A Delsarte–Yudin test of orthogonal simplices with 4 and 5 vertices as a ground state of 1/(r² + 1)² on S⁶

N = 9 classical particles lie on the unit sphere in ℝ⁷, and r is the chord between two. The energy E sums 1/(r² + 1)² over all 36 pairs, and E₀ is its minimum. The candidate is the vertices of regular simplices of 4 and 5 points, centred at 0 in mutually orthogonal subspaces.

Bounds are rounded outwards (lower ones down, upper ones up). Unlike other decimals, differences from a bound (also as percentages) use its printed value.

The simplices contain 6 pairs with inner product −1/3 and 10 pairs with inner product −1/4, and the other 20 pairs are orthogonal.

With t = x·y = 1 − r²/2, a pair has f(t) = 1/(3 − 2t)². The zonal polynomials of S⁶ are P₁ = t, P₂ = (7t² − 1)/6, P₃ = (3t³ − t)/2, P₄ = (33t⁴ − 18t² + 1)/16, P₅ = (143t⁵ − 110t³ + 15t)/48, … Decimals are calculated from unrounded values, and then rounded.
t | partners n (mean) | f | P₂ | P₃ | P₄ | P₅
−1/3 | 4/3 | 9/121 | −1/27 | 1/9 | −1/27 | −23/729
−1/4 | 20/9 | 4/49 | −3/32 | 13/128 | 1/4096 | −741/16384
0 | 40/9 | 1/9 | −1/6 | 0 | 1/16 | 0
So E/N = ½ Σ n f = 185954/480249. The candidate's structure factors S_k = 1 + Σ n P_k are S₁ = 0, S₂ = 1/648, S₃ = 1187/864, S₄ = 101933/82944, S₅ = 0.85743, so it's a 1-design. Any configuration's S_k are sums of squares, and for h = Σ c_k P_k,
2E/N = 9c₀ − h(1) + Σ n (f − h) + Σ_(k≥1) c_k S_k.
A bound needs h ≤ f and c₁, c₂, … ≥ 0.

Interpolating f at its own −1/3, −1/3, −1/4, −1/4, 0, 0 gives Newton coefficients 9/121, 108/1331, 4608/65219, 24768/456533, 21440/456533, 52736/1369599, and h = 0.13662 + 0.196836 P₁ + 0.169762 P₂ + 0.105454 P₃ + 0.0445502 P₄ + 0.0129247 P₅. It proves E₀/N ≥ 0.2817, and misses the candidate by (c₂S₂ + c₃S₃ + c₄S₄ + c₅S₅)/2 ≈ 0.11.

In an ideal 2-design, the 8 partners would have Σt = −1, Σt² = 2/7. Radau quadrature puts them at −1 and the root of 49t + 5, with weights 0.2, 7.8. The divided differences of f at −1, −5/49, −5/49 are
order 0: 1/25, 2401/24649, 2401/24649
order 1: 39396/616225, 0.121604
order 2: 0.064227
Newton's products expand as
t + 1 = 1 + P₁
(t + 1)(t + 5/49) = 12/49 + (54/49) P₁ + (6/7) P₂
So h = 0.11966 + 0.134712 P₁ + 0.0550517 P₂. The slack f − h = (9604/96747325)(t + 1)(t + 5/49)²(1363 − 647t)/(3/2 − t)² is nonnegative on [−1, 1). Hence E₀/N ≥ (9c₀ − h(1))/2 ≈ (9 × 0.11966 − 0.309424)/2, and
0.38375 ≤ E₀/N ≤ 0.38721.

These bounds differ by 0.00346, which is 2.0% of the 0.171 saved over random positions. Of the slack, 32.2% comes from t = −1/3, 26.2% from t = −1/4, 40.4% from t = 0 and 1.2% from S₂. The best of 100 numerical descents has the candidate's energy, to 0.01% of the gap, so its optimality is left open here.

Lower degrees give 0.3786 (degree 1, contacts at −0.125).